Bottom of the lowest band, from local energies, in a body-centred cubic lattice with space group I4̄3d

A particle in the infinite continuum has H = −∇² + V, where

V = −4 C₁ − 3 C₂
C₁ = sin 2x cos y sin z + cyclic
C₂ = cos 2x sin y cos z + cyclic

Lengths are in units of a/2π and energies of (2πħ/a)²/2m, for a cube of side a. Reciprocal vectors G = (h, j, l) have integer entries with h + j + l even, and |G|² = h² + j² + l². Bound the least energy E₀, which is measured from V's mean. “+ cyclic” adds the two images, under x → y → z → x, of all the terms before it in its sum.

Bounds are rounded outwards (lower ones down, upper ones up). Percentages come from the printed numbers.

Term by term V ≥ −(4×3 + 3×3) = −21, and subdividing the cell proves V ≥ v = −6.76. To improve on E₀ ≥ −6.76, write H = (∇ + ∇S)†·(∇ + ∇S) + ε, with S real and periodic. Here ε = V + ∇²S − |∇S|² is the local energy of exp(−S). The first term is nonnegative and annihilates exp(−S), so min ε ≤ E₀ ≤ max ε (Barta).

Build S from C₁ and C₂. Each symmetrized wave C below has −∇²C = tC, so its coefficient in ∇Cᵢ·∇Cⱼ is that in CᵢCⱼ times (tᵢ + tⱼ − t)/2.

wave | t | size at most
C₁ | 6 | 3
C₂ | 6 | 3
C₃ = cos(2x + 2y) + cos(2x − 2y) + cyclic | 8 | 6
C₄ = sin 3x cos y + cos 3x sin z + cyclic | 10 | 6
C₅ = sin 3x sin 2y cos z − cos 3x sin y sin 2z + cyclic | 14 | 6
C₆ = cos 4x + cos 4y + cos 4z | 16 | 3
C₇ = cos 4x cos 2y − cos 4x cos 2z + cyclic | 20 | 6
C₈ = cos 3x sin 3y sin 2z + cyclic | 22 | 3
C₉ = sin 3x cos 3y cos 2z + cyclic | 22 | 3
C₁₀ = cos 4x cos 2y cos 2z + cyclic | 24 | 3
C₁₁ = sin 4x sin 2y sin 2z + cyclic | 24 | 3

C₁² = 3/8 + (1/4) C₁ − (1/16) C₃ + (1/4) C₅ − (1/8) C₆ − (1/8) C₇ − (1/4) C₈ + (1/8) C₁₀, so |∇C₁|² = 9/4 + (3/4) C₁ − (1/8) C₃ − (1/4) C₅ + (1/4) C₆ + (1/2) C₇ + (5/4) C₈ − (3/4) C₁₀
C₁C₂ = −(1/4) C₂ + (1/4) C₄ − (1/4) C₉ + (1/8) C₁₁, so ∇C₁·∇C₂ = −(3/4) C₂ + (1/4) C₄ + (5/4) C₉ − (3/4) C₁₁
C₂² = 3/8 − (1/4) C₁ − (1/16) C₃ + (1/4) C₅ + (1/8) C₆ − (1/8) C₇ + (1/4) C₈ − (1/8) C₁₀, so |∇C₂|² = 9/4 − (3/4) C₁ − (1/8) C₃ − (1/4) C₅ − (1/4) C₆ + (1/2) C₇ − (5/4) C₈ + (3/4) C₁₀

For S = s₁C₁ + s₂C₂, ε has mean −2.25 s₁² − 2.25 s₂², and its terms include C₁ times −4 − 6 s₁ − 0.75 s₁² + 0.75 s₂² and C₂ times −3 − 6 s₂ + 1.5 s₁s₂.

The coefficients −2/3 and −0.5 would make ∇²S cancel V. Tuned for a term-by-term estimate, S = −0.45 C₁ − 0.45 C₂ gives
ε = −0.91125 − 1.3 C₁ + 0.00375 C₂ + 0.050625 C₃ − 0.10125 C₄ + 0.10125 C₅ − 0.2025 C₇ − 0.50625 C₉ + 0.30375 C₁₁.
The waves add up to at most 9.075 in size, so E₀ ≥ −9.99, which is no better than v.

Tuned for the true minimum, S = −0.5 C₁ − 0.35 C₂ gives
ε = −0.838125 − 1.095625 C₁ − 0.6375 C₂ + 0.0465625 C₃ − 0.0875 C₄ + 0.093125 C₅ − 0.031875 C₆ − 0.18625 C₇ − 0.159375 C₈ − 0.4375 C₉ + 0.095625 C₁₀ + 0.2625 C₁₁.
Subdivision proves −2.21 ≤ ε ≤ 2.3 everywhere.

Since min ε is concave in S, it can be maximized numerically, and then proved by subdivision. The listed waves join S in order of their terms' sizes in the last ε above. The shortfall is measured from the upper end of −1.388 ≤ E₀ ≤ −1.387, which Ritz's method and a Schur complement give in 630 fully symmetric functions (the ground state is positive, so it has that symmetry).

waves in S | rounded coefficients of C₁, C₂ | E₀ ≥ | relative shortfall | time
C₁ and C₂ | −0.50, −0.35 | −2.19 | 58% | 3.8 s
+ C₇, C₉ | −0.52, −0.39 | −2.00 | 44% | 0.6 s
+ C₄, C₅, C₁₁ | −0.58, −0.40 | −1.71 | 23% | 0.6 s
+ C₃, C₆, C₈, C₁₀ | −0.61, −0.39 | −1.58 | 14% | 0.7 s

The dual of the first row minimizes the energy over densities subject only to the uncertainty relation ⟨−∇²⟩ ≥ 9 ⟨C₁⟩²/⟨9/4 + (3/4) C₁ − (1/8) C₃ − (1/4) C₅ + (1/4) C₆ + (1/2) C₇ + (5/4) C₈ − (3/4) C₁₀⟩ and those for other mixtures of C₁ and C₂. These means are uncertified:

mean of | relaxed density | ground state
C₁ | 0.64 | 0.48
C₂ | 0.30 | 0.22
−∇² | 1.3 | 1.2

Second-order perturbation theory gives −4²×(3/8)/6 − 3²×(3/8)/6 ≈ −1.563, which is provably too low, by about 13% of |E₀|.